A one-dimensional cluster ABC with contact forces

The real line holds one particle A of mass 5, one particle B of mass 1 and one particle C of mass 2. H = Σpᵢ²/2mᵢ + Σgᵢⱼδ(xᵢ − xⱼ) over three pairs (ħ = 1), where g(AB) = −2, g(AC) = −1 and g(BC) = 1. Is ABC stable, and where is the bottom E of its spectrum?

Decimal bounds, including those on the margin of stability, are rounded outwards (lower ones down, upper ones up). Percentages come from the printed bounds.

A pair of reduced mass μ has the cusp exp(−κ|x|), with κ = −μg: κ(AB) = 2 × 5/6 = 5/3, κ(AC) = 1 × 10/7 = 10/7 and κ(BC) = −1 × 2/3 = −2/3. So AB is bound at −½ × 5/3 × 2 = −5/3 and AC is bound at −½ × 10/7 × 1 = −5/7.

Hall–Post: the internal kinetic energy is the sum of the pairs' relative ones with weights (mᵢ + mⱼ)/8, and each weight divides that pair's energy. Dropping the BC repulsion leaves E ≥ −(5/3)/(3/4) − (5/7)/(7/8) = −1340/441 ≥ −3.0386.

Barta: E is at least the least Hψ/ψ of any positive ψ. The product ψ of the three cusps cancels every δ, and decays in each gap at the rate a = Σκ of the pairs spanning it. With vᵢ = −∂ᵢ ln ψ/mᵢ, the three orderings up to reflection have
ordering | a | v | Hψ/ψ = −Σ½mv² | probability
ABC | 65/21, 16/21 | −13/21, 7/3, 8/21 | −845/882 − 49/18 − 64/441 = −241/63 | 7/34
ACB | 65/21, 1 | −13/21, 22/21, 1 | −845/882 − 484/441 − 1/2 = −23/9 | 8/51
BAC | 1, 16/21 | −1, 1/21, 8/21 | −1/2 − 5/882 − 64/441 = −41/63 | 65/102
The least value, in ABC, proves E ≥ −241/63 ≥ −3.8254. The probabilities go as 1/Πa, and averaging gives E ≤ −101/63 ≤ −1.6031.

The v need not be a gradient. Squaring ∂ᵢ + mᵢvᵢ proves E ≥ −max Σ½mv² whenever the separation speeds of two neighbours, before and after their exchange, add up to at least −2g: 4 for AB, 2 for AC and −2 for BC. The optimum rounds to this, with v reversed and negated in mirror images.
ordering | v | Σ½mv²
ABC | −0.4, 1.72, 0.15 | 1.9017
ACB | −0.53, 1.02, 0.59 | 1.9167
BAC | −1.76, 0.12, 0.57 | 1.9097
In BAC, for instance, BA has 1.88 + 2.12 = 4 with ABC and AC has 0.45 + 1.55 = 2 with BCA. Hence E ≥ −1.9167.

For an upper bound, let the rate in a gap depend freely on the two groups that it separates: a = 2.7 for A–BC, 1.4 for B–AC and 0.79 for C–AB.
ordering | probability | v | Σ½mv² | contacts Σga
ABC | 0.2863 | −0.54, 1.91, 0.395 | 2.709 | −5.4 + 0.79 = −4.61
ACB | 0.1616 | −0.54, 0.65, 1.4 | 2.132 | −2.7 + 1.4 = −1.3
BAC | 0.5521 | −1.4, 0.122, 0.395 | 1.173 | −2.8 − 0.79 = −3.59
The unrounded entries give E ≤ −1.7443, and sums of 3, 8 and 24 such functions give −1.7694, −1.7951 and −1.7989 (0.38 s).

Against E ≤ −1.7989, relative gaps are 69% for Hall–Post, 113% for Barta and 6.1% for the unrounded v, whose bound is −1.9080 (4 ms). Dropping the BC repulsion lowers that to −2.406. Uncertified, the optimum's multipliers (and the trial state) give probability 0.434 (0.508) to BAC, 0.377 (0.329) to ABC and 0.189 (0.163) to ACB, while ⟨δ⟩ is 1.52 (1.55) for AB, 1.00 (0.87) for AC and 0.22 (0.38) for BC.

Thresholds are −5/3 for C + AB, −5/7 for B + AC and 0 for A + BC. So ABC is stable, by at least 0.1322 and at most 0.2414, against C + AB.